Casimir bounds for V₇ as a centred octahedron

Sites 1, 2, 5 are V⁴⁺ (s = 1/2); sites 3, 4, 6, 7 are V³⁺ (s = 1). H = Σ J Sᵢ·Sⱼ over 18 bonds (model values, cm⁻¹):
J = 200 on 1–2, 1–5, 2–5
J = 60 on 1–7, 2–7, 5–7
J = 40 on 1–3, 1–4, 2–3, 2–6, 4–5, 5–6
J = 30 on 3–4, 3–6, 3–7, 4–6, 4–7, 6–7
Bound E₀, the lowest of its 648 energies, by splitting H into solvable pieces.

Bounds are rounded outwards (lower ones down, upper ones up). Gaps, the slack and its shares come from the printed numbers.

If H is a sum of pieces, E₀ is at least the sum of their lowest eigenvalues. S(A) sums the spins on the sites A, so S(A)² = Σ s(s+1) + 2Σ Sᵢ·Sⱼ. Two such spins of sizes a and b, coupled to c (written a ⊗ b → c), have S(A)·S(B) = [c(c+1) − a(a+1) − b(b+1)]/2. Images are under the 6 symmetries generated by (2 5)(3 4) and (1 2)(4 6).

Minimizing each bond, E₀ ≥ −3×200×(1/2)×(1/2 + 1) − 6×40×(1/2)×(1 + 1) − 3×60×(1/2)×(1 + 1) − 6×30×1×(1 + 1) = −1230. That would need S₇·S(1…6) = −3×1 − 3×2 = −9, below its minimum −5.5.

A star is a site with some of its neighbours. A linear program shares the couplings among stars:
  40 S₁·S(2,3,4,5) ≥ −40×(1/2)×(3 + 1) = −80; likewise S₂·S(1,3,5,6) and S₅·S(1,2,4,6)
  60 S₁·S(2,5,7) ≥ −60×(1/2)×(2 + 1) = −90; likewise S₂·S(1,5,7) and S₅·S(1,2,7)
  15 S₃·S(4,6,7) ≥ −15×1×(3 + 1) = −60; likewise S₄·S(3,6,7) and S₆·S(3,4,7)
  15 S₇·S(3,4,6) ≥ −15×1×(3 + 1) = −60
Pairs in several pieces get their full J: 2×60 + 2×40 = 200 on 1–2; 2×15 = 30 on 3–4, 3–7 (and pairs equivalent by symmetry). So E₀ ≥ −3×80 − 3×90 − 3×60 − 60 = −750. No weights do better: ⟨Sᵢ·Sⱼ⟩ = −0.5 on 1–2, 1–3, 1–4, 1–5, 1–7, 2–3, 2–5, 2–6, 2–7, 4–5, 5–6, 5–7; −4/3 on 3–4, 3–6, 3–7, 4–6, 4–7, 6–7 obeys all such inequalities at this energy. But it makes S(3,4,6,7)² = 8 + 2×(−6×4/3) = −8, below its minimum 0.

Adding triangles and tetrahedra:
  5 S(1,2,3,7)² ≥ 0; likewise S(1,4,5,7)² and S(2,5,6,7)²
  15 S(1,2,5,7)² ≥ 15×(1/2)×(3/2) = 11.25
  5 S(1,3,4,7)² ≥ 5×(1/2)×(3/2) = 3.75; likewise S(2,3,6,7)² and S(4,5,6,7)²
  80 S(1,2,5)² ≥ 80×(1/2)×(3/2) = 60
  10 S(1,3,4)² ≥ 10×(1/2)×(3/2) = 7.5; likewise S(2,3,6)² and S(4,5,6)²
Pairs in several pieces get their full J: 160 + 30 + 10 = 200 on 1–2; 20 + 2×10 = 40 on 1–3; 30 + 3×10 = 60 on 1–7; 20 + 10 = 30 on 3–4; 3×10 = 30 on 3–7 (and pairs equivalent by symmetry). Subtract the squares' s(s+1) terms, 360×0.75 + 150×2 = 570. So E₀ ≥ 11.25 + 3×3.75 + 60 + 3×7.5 − 570 = −465. Bicliques such as S(1,6)·S(2,3,4,5,7) gain nothing.

S(A)², S(B)² and S(A)·S(B) commute, so mixed pieces are solvable too, bonded or not:
  40 S(1,2,5)·S(3,4,6,7) + 90 S(1,2,5)² + 15 S(3,4,6,7)² is least at 1/2 ⊗ 1 → 1/2: 40×(−1) + 90×0.75 + 15×2 = 57.5
  10 S(1,2,5,7)² ≥ 10×(1/2)×(3/2) = 7.5
  −40 S₁·S₆ ≥ −40×(1/2)×1 = −20; likewise S₂·S₄ and S₃·S₅
Pairs in several pieces get their full J: 180 + 20 = 200 on 1–2; 40 − 40 = 0 on 1–6; 40 + 20 = 60 on 1–7 (and pairs equivalent by symmetry). Subtract the squares' s(s+1) terms, 300×0.75 + 70×2 = 365. So E₀ ≥ 57.5 + 7.5 − 3×20 − 365 = −360.

Any state's mean energy bounds E₀ from above. A collinear state with 2, 3, 4, 5 down frustrates 1–7, 2–3, 2–5, 3–4, 4–5, 6–7 and gives −2×50 − 6×30 − 4×20 + 2×20 + 3×30 + 50 = −180. In a coupled state Sᵢ acts as gᵢS(A) (projection theorem), with g = 1 at first. Joining A to B adds the energy K times the product S(A)·S(B), where K = Σ J gᵢgⱼ over the bonds between them:
  Align S(1,5) to 1: g = 1/2, inner bonds 200×0.25 = 50.
  Align S(3,6) to 2: g = 1/2, inner bonds 30×1 = 30.
  Align S(4,7) to 2: g = 1/2, inner bonds 30×1 = 30.
  S(1,5) with S₂, 1 ⊗ 1/2 → 1/2: product (0.75 − 2 − 0.75)/2 = −1, K = 2×200×(1/2) = 200, energy −200; g scales by (2 − 1)/0.75 = 4/3 and −1/3.
  S(1,2,5) with S(4,7), 1/2 ⊗ 2 → 3/2: product (3.75 − 0.75 − 6)/2 = −1.5, K = 2×40×(1/2)×(2/3) + 2×60×(1/2)×(2/3) + 60×(−1/3)×(1/2) = 170/3, energy −85; g scales by (0.75 − 1.5)/3.75 = −1/5 and 6/5.
  S(1,2,4,5,7) with S(3,6), 3/2 ⊗ 2 → 1/2: product (0.75 − 3.75 − 6)/2 = −4.5, K = 2×40×(−2/15)×(1/2) + 2×40×(1/15)×(1/2) + 4×30×(1/2)×(3/5) = 100/3, energy −150.
So E₀ ≤ 50 + 2×30 − 200 − 85 − 150 = −325, with S = 1/2.

method | certified E₀ | relative gap to −337.93
18 bonds | ≥ −1230.00 | 264%
+ 213 stars | ≥ −750.00 | 122%
+ 28 triangles and tetrahedra | ≥ −465.00 | 38%
+ 156 bicliques | ≥ −465.00 | 38%
5 pieces as above | ≥ −360.00 | 6.5%
SDP, ⟨O†O⟩ ≥ 0 for O linear in the spins (6 moments, <0.1 s) | ≥ −493.03 | 46%
SDP, O quadratic (43 moments, <0.1 s) | ≥ −353.75 | 4.7%
collinear | ≤ −180.00 | 47%
coupled | ≤ −325.00 | 3.8%
diagonalization (blocks ≤ 42, <0.1 s) | −337.94 to −337.93 | 0

Uncertified ⟨Sᵢ·Sⱼ⟩, averaged over images, in one of the degenerate ground states (coupled state in brackets): −0.242 (−0.250) on 1–2, −0.278 (−0.117) on 1–3, −0.192 (−0.250) on 1–7, −0.830 (−0.567) on 3–4, −0.185 (−0.567) on 3–7. The last split's slack, −337.93 + 360 = 22.07, divides among its pieces by how far their means in that state (from unrounded correlations) exceed their minima:
piece | mean | minimum | share with images
−40 S₁·S₆ | −16.87 | −20 | 43%
10 S(1,2,5,7)² | 16.4 | 7.5 | 40%
40 S(1,2,5)·S(3,4,6,7) + 90 S(1,2,5)² + 15 S(3,4,6,7)² | 61.25 | 57.5 | 17%

Diagonalization finds S = 1/2 for the ground state. It puts other total spins, led by 3/2, above −290.11, so at least 47.82 cm⁻¹ higher.